Frustrating spins 1/2 on a pair of butterflies sharing a body site

All 7 sites have spin s = 1/2. H = Σ J Sᵢ·Sⱼ over 10 bonds:
J = 3 on 1–4, 1–5, 3–6, 3–7
J = 2 on 1–2, 2–3
J = x on 2–4, 2–5, 2–6, 2–7
As x rises from 0, bound the first point x* at which the ground state's total spin changes.

Bounds are rounded outwards (lower ones down, upper ones up), and the intercepts and slopes of the states' lines are rounded up. Percentages come from the printed bounds.

Write H = A + xB. For x ≤ 0, Lieb–Mattis applies to the sublattices {1,3} and {2,4,5,6,7}, of spins 2×1/2 = 1 and 5×1/2 = 5/2, so S = 3/2. Let E be the lowest energy with S = 3/2, and F that of the other 3 sectors. Certified diagonalization (<0.1 s) gives, at x = 0:
S | multiplets | energy ≥ | slope ⟨B⟩ ≤
1/2 | 14 | −6.353 | 0.286
3/2 | 14 | −6.735 | 0.905
5/2 | 6 | −1.638 | 0.976
7/2 | 1 | 3.999 | 1.001

Split B into solvable pieces, with S(…) summing spins:
  S₂·S(4,5,6,7) ≥ −(1/2)×(2 + 1) = −1.5
So B ≥ −1.5. By Weyl, F ≥ −6.353 − 1.5x while E's state at x = 0 gives E ≤ −6.734 + 0.905x, so x* ≥ 0.381/2.405 ≥ 0.158.

E and F are concave, so they lie above their chords and below their states' lines ⟨A⟩ + x⟨B⟩. The spin holds while one of E's lines is under F's chords, and has changed once one of F's lines is under E's chords. A coarse scan first finds the spin changed at x = 1, so start there.
x = 1: E ≥ −5.841 with line −6.721 + 0.882x, and F ≥ −6.697 (S = 1/2) with line −5.431 − 1.265x.
  −6.734 + 0.905x minus F's chord is −0.381 at 0 and 0.868 at 1, so x* ≥ 1×0.381/1.249 ≥ 0.30.
  −5.431 − 1.265x minus E's chord is 1.304 at 0 and −0.855 at 1, so x* ≤ 1×1.304/2.159 ≤ 0.61.
x = 0.5: E ≥ −6.285 with line −6.731 + 0.895x, and F ≥ −6.219 (S = 1/2) with line −6.342 + 0.248x.
  [0, 0.5] is safe: at worst, at 0.5, −6.283 < −6.219.
  −6.731 + 0.895x minus F's chord is −0.0645 at 0.5 and 0.861 at 1, so x* ≥ 0.5 + 0.5×0.0645/0.9255 ≥ 0.534.
  −5.431 − 1.265x minus E's chord is 0.2215 at 0.5 and −0.855 at 1, so x* ≤ 0.5 + 0.5×0.2215/1.0765 ≤ 0.603.
x = 0.65: E ≥ −6.151 with line −6.729 + 0.892x, and F ≥ −6.261 (S = 1/2) with line −5.46 − 1.229x.
  −6.731 + 0.895x minus F's chord is −0.0645 at 0.5 and 0.11175 at 0.65, so x* ≥ 0.5 + 0.15×0.0645/0.17625 ≥ 0.554.
  −5.46 − 1.229x minus E's chord is 0.2105 at 0.5 and −0.10785 at 0.65, so x* ≤ 0.5 + 0.15×0.2105/0.31835 ≤ 0.600.
x = 0.58: E ≥ −6.213 with line −6.73 + 0.893x, and F ≥ −6.2 (S = 1/2) with line −6.338 + 0.24x.
  [0.5, 0.58] is safe: at worst, at 0.58, −6.212 < −6.200.
  −6.73 + 0.893x minus F's chord is −0.01206 at 0.58 and 0.11145 at 0.65, so x* ≥ 0.58 + 0.07×0.01206/0.12351 ≥ 0.586.
x = 0.605: E ≥ −6.1905 with line −6.7301 + 0.8921x, and F ≥ −6.2049 (S = 1/2) with line −5.464 − 1.2243x.
  −6.7301 + 0.8921x minus F's chord is −0.012682 at 0.58 and 0.0145205 at 0.605, so x* ≥ 0.58 + 0.025×0.012682/0.0272025 ≥ 0.5916.
  −5.464 − 1.2243x minus E's chord is 0.038906 at 0.58 and −0.0142015 at 0.605, so x* ≤ 0.58 + 0.025×0.038906/0.0531075 ≤ 0.5984.
x = 0.595: E ≥ −6.1994 with line −6.7302 + 0.8924x, and F ≥ −6.1957 (S = 1/2) with line −6.3376 + 0.2385x.
  [0.58, 0.595] is safe: at worst, at 0.595, −6.199 < −6.196.
  −6.7301 + 0.8921x minus F's chord is −0.0036005 at 0.595 and 0.0145205 at 0.605, so x* ≥ 0.595 + 0.01×0.0036005/0.018121 ≥ 0.5969.
  −5.464 − 1.2243x minus E's chord is 0.0069415 at 0.595 and −0.0142015 at 0.605, so x* ≤ 0.595 + 0.01×0.0069415/0.021143 ≤ 0.5983.

So 0.5969 ≤ x* ≤ 0.5983. The width is 0.23% of the lower end, and Weyl's bound reached 26% of that end. To first order in x, S = 1/2 would cross at (−6.353 + 6.735)/(0.905 − 0.286) ≈ 0.617. Classical spins start to cant near 0.750. Further diagonalization finds a ground state with S = 1/2 at x = 0.6, 1, 2, 3, 4, 6, 10 and 20.